Rydberg blockade on a king's graph with vacancies (20 atoms), at detuning Δ = 0

20 atoms sit on a square grid of spacing 1 (dots are empty):
  1  2  3  4  5
  6  7  .  8  9
 10 11 12  .  .
 13 14 15 16 17
  . 18 19 20  .
A radius of 1.6 blockades 47 pairs. No such pair may be doubly excited. In units of half the Rabi frequency, H = −Σ σˣᵢ − Δk on the allowed configurations, where k counts excited atoms and Δ = 0. Bound the lowest energy E₀.

Bounds, including those on Hψ/ψ, ⟨k⟩ and the cliques' levels, are rounded outwards (lower ones down, upper ones up). Widths come from the printed bounds.

Keeping the blockade only inside the cliques {1,2,6,7}, {3}, {4,5,8,9}, {10,11,13}, {12}, {14,15,18,19}, {16,17,20} enlarges the space, which can only lower the energy. Each clique is then a superatom whose drive grows as √size, with lowest level −√4 = −2, −√3 > −1.733 and −√1 = −1, so E₀ ≥ −3×2 − 2×1.733 − 2×1 = −11.466.

Off-diagonal elements are ≤ 0, so E₀ ≥ min Hψ/ψ for any ψ > 0 (Barta). The N(k) configurations with k excitations leave at most F(k) atoms free to be excited. Take ψ = 0.59ᵏ. Then Hψ/ψ (last column) is lowest for an excited set that leaves the most free:
k | N | such a set | its free atoms | F | −k/0.59 − 0.59F ≥
0 | 1 | {} | {1…20} | 20 | −11.8
1 | 20 | {17} | {1…15,18,19} | 17 | −11.73
2 | 143 | {1,3} | {5,9…20} | 13 | −11.06
3 | 455 | {1,3,5} | {10…20} | 11 | −11.58
4 | 646 | {1,3,5,17} | {10…15,18,19} | 8 | −11.5
5 | 374 | {1,3,5,10,12} | {17,18,19,20} | 4 | −10.84
6 | 98 | {1,3,5,10,12,17} | {18,19} | 2 | −11.35
7 | 10 | {1,3,5,10,12,17,18} | {} | 0 | −11.87
So this ψ gives E₀ ≥ −11.87. From above, ψ = 0.5ᵏ weights the rows by N×0.25ᵏ ≈ 1, 5, 8.94, 7.11, 2.52, 0.365, 0.0239, 0.000610. The unrounded weights give ⟨k⟩ ≥ 2.254, so E₀ ≤ −(2/0.5)⟨k⟩ ≤ −9.01.

Now let ψ be any function of k. Barta gives E₀ ≥ −11.36 if every ratio r(k) = ψ(k+1)/ψ(k) has F(k)r(k) ≤ 11.36 − k/r(k−1). Rounding each down:
  r(0) = 11.36/20 → 0.568
  r(1) = (11.36 − 1/0.568)/17 → 0.5646
  r(2) = (11.36 − 2/0.5646)/13 → 0.6013
  r(3) = (11.36 − 3/0.6013)/11 → 0.5791
  r(4) = (11.36 − 4/0.5791)/8 → 0.5565
  r(5) = (11.36 − 5/0.5565)/4 → 0.5938
  r(6) = (11.36 − 6/0.5938)/2 → 0.6277
and finally 11.36 − 7/0.6277 ≈ 0.21 ≥ 0. This is a tridiagonal eigenproblem with squared off-diagonals (k+1)F(k) = 20, 34, 39, 44, 40, 24, 14. Rayleigh's upper bound replaces F(k) by its mean (k+1)N(k+1)/N(k), giving 20, 2²×143/20 ≈ 28.6, 3²×455/143 ≈ 28.6, 4²×646/455 ≈ 22.7, 5²×374/646 ≈ 14.5, 6²×98/374 ≈ 9.43, 7²×10/98 ≈ 5.00.

Barta's and Rayleigh's bounds, each optimized separately, with parameters counted after symmetry and widths relative to the 9.3312 that driving provably gains:
  ψ(k), from the two tridiagonal eigenvalues (7 parameters): [−11.3587, −9.0431], 25%
  a factor per excited atom (19 parameters): [−10.8008, −9.2917], 16%
  × a function of k (25 parameters, 0.2 s): [−10.3468, −9.3018], 11%
  × a factor per free atom (41 parameters, 0.5 s): [−9.5087, −9.3286], 1.9%
  × pair factors at distance 2 in the blockade graph (83 parameters, 2 s): [−9.4141, −9.3297], 0.90%
  eigenvector (all 1747 configurations): [−9.3313, −9.3312]

Eigenvectors also give E₀ ≥ −8.707 at Δ = −0.25 and −10.0366 at 0.25. By concavity in Δ, the ground state's ⟨k⟩ lies between 4(9.3312 − 8.707) = 2.4968 and 4(10.0366 − 9.3312) = 2.8216.